Completing the square for H₆⁵⁺ as a trigonal prism

Nuclei 1–3 (charge 1) are at height z = 0.6, 0.72 from the z axis, at azimuths 0°, 120° and 240°; nuclei 4–6 (charge 1) are at height z = −0.6, 0.72 from the z axis, at azimuths 0°, 120° and 240°. They are held fixed. An electron in ℝ³, at distances r₁, …, r₆ from them, has H = −½Δ − 1/r₁ − … − 1/r₆ in atomic units. We bound its ground energy E from below by an inequality that holds point by point.

Bounds are rounded outwards (lower ones down, upper ones up). Gaps, and the percentages of them closed, come from the printed numbers.

For any real vector field F, ‖∇ψ + Fψ‖² ≥ 0 shows that E is at least the infimum of W = V + ½div F − ½|F|², V being H's potential. With unit vectors uᵢ pointing away from the nuclei, div uᵢ = 2/rᵢ. So F = u₁ + u₂ + u₃ + u₄ + u₅ + u₆ cancels V exactly, but reaches |F| = 6 far away and proves only E ≥ −18.

The point group D₃h makes all 6 sites equivalent. The distances are
site | to 1 | to 2 | to 3 | to 4 | to 5 | to 6
1 | 0 | 1.25 | 1.25 | 1.2 | 1.73 | 1.73

Keep those cusps but let F = Σ fᵢuᵢ weaken with tᵢ = rᵢ/(rᵢ + 1.2). Then V + ½div F = Σ [(fᵢ − Zᵢ)/rᵢ + ½uᵢ·∇fᵢ], Zᵢ being the charges. Tuning the coefficients, and then searching among round ones nearby, gives
f₁ = 1 − 1.6t₁ − 2.8t₁² + 1.2t₁(t₂+t₃) + 1.8t₁t₄ − 0.2t₁(t₅+t₆),
and the others by symmetry. Far away every t is 1, so Σ fᵢ = 6×0.4 = 2.4 and W = −2.88. At some nearer points, in floating point, with W from the two rounded columns before it:
point | all tᵢ | all fᵢ | V + ½div F | ½F² | W
centroid | 0.44 0.44 0.44 0.44 0.44 0.44 | 0.49 0.49 0.49 0.49 0.49 0.49 | −4.839 | 0.000 | −4.839
midway 1–4 | 0.33 0.54 0.54 0.33 0.54 0.54 | 0.71 0.32 0.32 0.71 0.32 0.32 | −4.142 | 0.504 | −4.646
midway 1–2 | 0.34 0.34 0.47 0.53 0.53 0.57 | 0.71 0.71 0.39 0.31 0.31 0.30 | −4.205 | 0.472 | −4.677
midway 1–5 | 0.42 0.42 0.51 0.42 0.42 0.51 | 0.54 0.54 0.36 0.54 0.54 0.36 | −4.613 | 0.194 | −4.807
1.2 beyond 1, seen from the centroid | 0.50 0.65 0.65 0.64 0.71 0.71 | 0.72 0.32 0.32 0.31 0.28 0.28 | −1.784 | 2.289 | −4.073
At a nucleus W stays finite, but can depend on the direction of approach: −4.19 ± 0.46 at 1. The lowest value that a search finds is −4.865, at the distances 0.22, 1.4, 1.4, 1.3, 1.9, 1.9 from the nuclei. Points prove nothing between them, so interval arithmetic covers space, up to symmetry, with about 30000 boxes, and proves W ≥ −4.87 in all of them and beyond. Hence E ≥ −4.87.

W is concave in the coefficients, so tuning them is a convex problem. The proved floors below come from unrounded coefficients, tuned with a penalty on their size and a margin far away to spare boxes; the last column is the optimum without those, on sample points and uncertified. If ten million boxes give no proof, the penalty is raised, and the table counts only the last try. Gaps are measured from the top of −4.67631 ≤ E ≤ −4.67555, which 19 Sturmian shells give in 2.4 s.
terms in fᵢ | coefficients | E ≥ | gap/(−E) | boxes | time | optimum
tᵢ | 1 | −6.86 | 47% | 1000 | 0.3 s | −6.84
up to tᵢ² | 2 | −6.64 | 42% | 2000 | 0.2 s | −6.57
up to tᵢ⁴ | 4 | −5.21 | 11% | 20000 | 0.3 s | −5.19
up to tᵢ², tᵢtⱼ | 5 | −4.84 | 3.5% | 40000 | 0.6 s | −4.82
up to tᵢ³, tᵢtⱼ | 6 | −4.754 | 1.7% | 400000 | 2.9 s | −4.752
up to tᵢ⁴, tᵢtⱼ, tᵢ²tⱼ, tᵢtⱼ² | 13 | −4.701 | 0.54% | 2000000 | 12 s | −4.701

From the optimum −6.57, two more powers of tᵢ close 73% of the gap, and the products tᵢtⱼ instead close 92%. In the second row, 95% of the optimum's Lagrange multipliers sit within 0.06 of {1–6}, where W swings over −5.32 ± 1.25 with the direction. With the products that swing is ± 0.43. Leaving out one product and its symmetric partners lowers the optimum −4.82 to −4.95 for t₁t₂ (1.25 apart) and −4.91 for t₁t₄ (1.2 apart), but widens the fourth row's optimal gap by under a fifth for t₁t₅ (1.73 apart).